Temple's bound for BeLi₂H₂¹¹⁺ as a piece of the face-centred cubic lattice

Nuclei 1–5, of charges 3, 1, 4, 3, 1, are fixed at (0,2,0), (1,0,1), (1,1,0), (2,2,0) and (3,2,1), in units of 1.2/√2. An electron in ℝ³, at distances r₁, …, r₅ from them, has H = −½Δ − 3/r₁ − 1/r₂ − 4/r₃ − 3/r₄ − 1/r₅ in atomic units. We enclose its ground energy E from a trial function's mean ⟨H⟩ and variance σ².

Bounds are rounded outwards (lower ones down, upper ones up), and gaps come from the printed numbers. Each basis's ⟨H⟩ and Eckart's numerator are rounded up, and ρ and Eckart's denominator down.

The point group is C₁, and no two sites are equivalent. The distances, which the sums use unrounded, are
site | to 1 | to 2 | to 3 | to 4 | to 5 | others' charge/distance, summed | ⟨H⟩ in its 1s orbital
1 | 0 | 2.08 | 1.2 | 1.70 | 2.68 | 5.95 | −10.4
2 | 2.08 | 0 | 1.2 | 2.08 | 2.4 | 6.64 | −6.32
3 | 1.2 | 1.2 | 0 | 1.2 | 2.08 | 6.31 | −14.3
4 | 1.70 | 2.08 | 1.2 | 0 | 1.2 | 6.42 | −10.9
5 | 2.68 | 2.4 | 2.08 | 1.2 | 0 | 5.96 | −5.84

If ρ is at most the next level, then ⟨(H−E)(H−ρ)⟩ ≥ 0, so E ≥ ⟨H⟩ − σ²/(ρ − ⟨H⟩) once ⟨H⟩ < ρ. Birman–Schwinger with N Sturmian shells on each of the 5 sites and a bounded tail certifies these floors under the first three levels:
N | lowest | second | third | time
2 | −22.3 | −18.1 | −18.1 | 20 ms
4 | −16.2 | −12.3 | −12.2 | 50 ms
6 | −15.1 | −11.3 | −11.0 | 0.2 s
8 | −14.7 | −11.1 | −10.7 | 1.2 s
9 | −14.61 | −11.02 | −10.63 | 2.5 s
So take ρ = −11.1.

As a first trial function u, add up
e^(−12r₁²);
3e^(−1.5r₃²) + 10e^(−12r₃²);
e^(−12r₄²).
With T = −½Δ and V = T − H, normalized u has ⟨T⟩ = 6.32, ⟨V⟩ = 20.12, ‖Tu‖² = 134.0, 2⟨Tu,Vu⟩ = 438.5 and ⟨V²⟩ = 568.1. So ⟨H⟩ is in [−13.80, −13.79] and σ² = ‖Hu‖² − ⟨H⟩² ≈ 134.0 − 438.5 + 568.1 − 190.4, from unrounded integrals, is at most 73.3, which gives E ≥ −13.80 − 73.3/2.69 ≥ −41.1.

Now give each site Gaussians with exponents 0.3×2.5ʲ, j = 0–31 for s, 1–10 for p, 1–6 for d and 2–4 for f; the interval integrals take 9.1 s. Temple uses the Ritz vector, and Lehmann's bound is Temple's maximized over the basis, which grows in j or in angular momentum, whichever gives the smaller σ². The split is the percentage of σ² within 0.03 of a site, from 0.03 to 0.3, and beyond 0.3 (uncertified).
basis | size | ⟨H⟩ | σ² ≤ | split | Temple | Lehmann | its gap/(−E)
s, j≤3 | 20 | −13.45 | 58.7 | 35/55/10 | −38.5 | −31.6 | 126%
s, j≤6 | 35 | −14.32 | 50.2 | 84/15/1 | −30.0 | −24.1 | 68%
s, j≤10 | 55 | −14.35 | 10.8 | 94/2/4 | −17.7 | −17.2 | 20%
s, j≤15 | 80 | −14.351 | 1.59 | 68/4/28 | −14.85 | −14.82 | 3.3%
s, j≤20 | 105 | −14.351 | 0.620 | 18/11/71 | −14.55 | −14.51 | 1.1%
sp, j≤20 | 255 | −14.4023 | 0.165 | 66/3/31 | −14.453 | −14.450 | 0.33%
sp, j≤25 | 280 | −14.4023 | 0.0682 | 17/8/75 | −14.423 | −14.421 | 0.13%
spd, j≤25 | 430 | −14.40477 | 0.0230 | 51/9/40 | −14.4118 | −14.4106 | 0.040%
spd, j≤31 | 460 | −14.40477 | 0.0131 | 14/16/70 | −14.4088 | −14.4076 | 0.020%
spdf, j≤31 | 565 | −14.404994 | 0.00302 | 32/19/49 | −14.40591 | −14.40564 | 0.0045%
In the last row Temple's bound is 0.00302/3.30 ≈ 0.00092 under ⟨H⟩, and beats the Sturmian floor −14.61.

Raising the top exponent from 2861 to 279397 divides σ² by 6.8 and lifts Temple's bound by 2.9, while the unrounded ⟨H⟩ moves by 0.0001. A missing cusp costs variance in proportion to (charge × ψ)² at the site. The best ψ has |ψ| = 0.26 at {1}, |ψ| = 0.039 at {2}, |ψ| = 4.4 at {3}, |ψ| = 0.30 at {4} and |ψ| = 0.0037 at {5}, which, counting every site, predicts shares of <1%, <1%, 100%, <1% and <1%; within 0.03 of the sites, the row s, j≤10 has <1%, <1%, 100%, <1% and <1%. In the row s, j≤6, Lehmann's vector cuts Temple's error, measured from −14.404994, 1.6-fold although only 81% of it is the wanted state; 10% is the last row's second Ritz state, at −10.9.

Leaving out some of the 565 functions moves the two unrounded bounds as follows:
left out | ⟨H⟩ rises by | Lehmann falls by
j>10 | 0.00013 | 2.2
exponents up to 0.75 | 0.00012 | 0.00042
p | 0.018 | 0.042
d | 0.0018 | 0.0083
f | 0.00022 | 0.0019
those on {1} | 0.0064 | 0.0084
those on {2} | 4.9×10⁻⁵ | 0.00051
those on {3} | 2.1 | 3.9
those on {4} | 0.0084 | 0.0062
those on {5} | 1.6×10⁻⁶ | 1.3×10⁻⁵

The second level's floor from N = 2, −18.1, is under E itself and can't serve as ρ. With ρ = −12.3 from N = 4, Temple's last gap would be 0.0014 in place of 0.00092. Lehmann's method with two levels under ρ = −10.7 gives E ≥ −14.40557. Its floor for the second level, with the second Ritz value, puts that level in [−10.8970, −10.8892], which is [3.5079, 3.5164] above E. By Eckart's inequality, at most (⟨H⟩ − E)/(ρ − E) ≤ 0.00058/3.30 ≤ 0.00018 of the last Ritz vector's squared norm lies outside the true state. Altogether −14.40557 ≤ E ≤ −14.404994.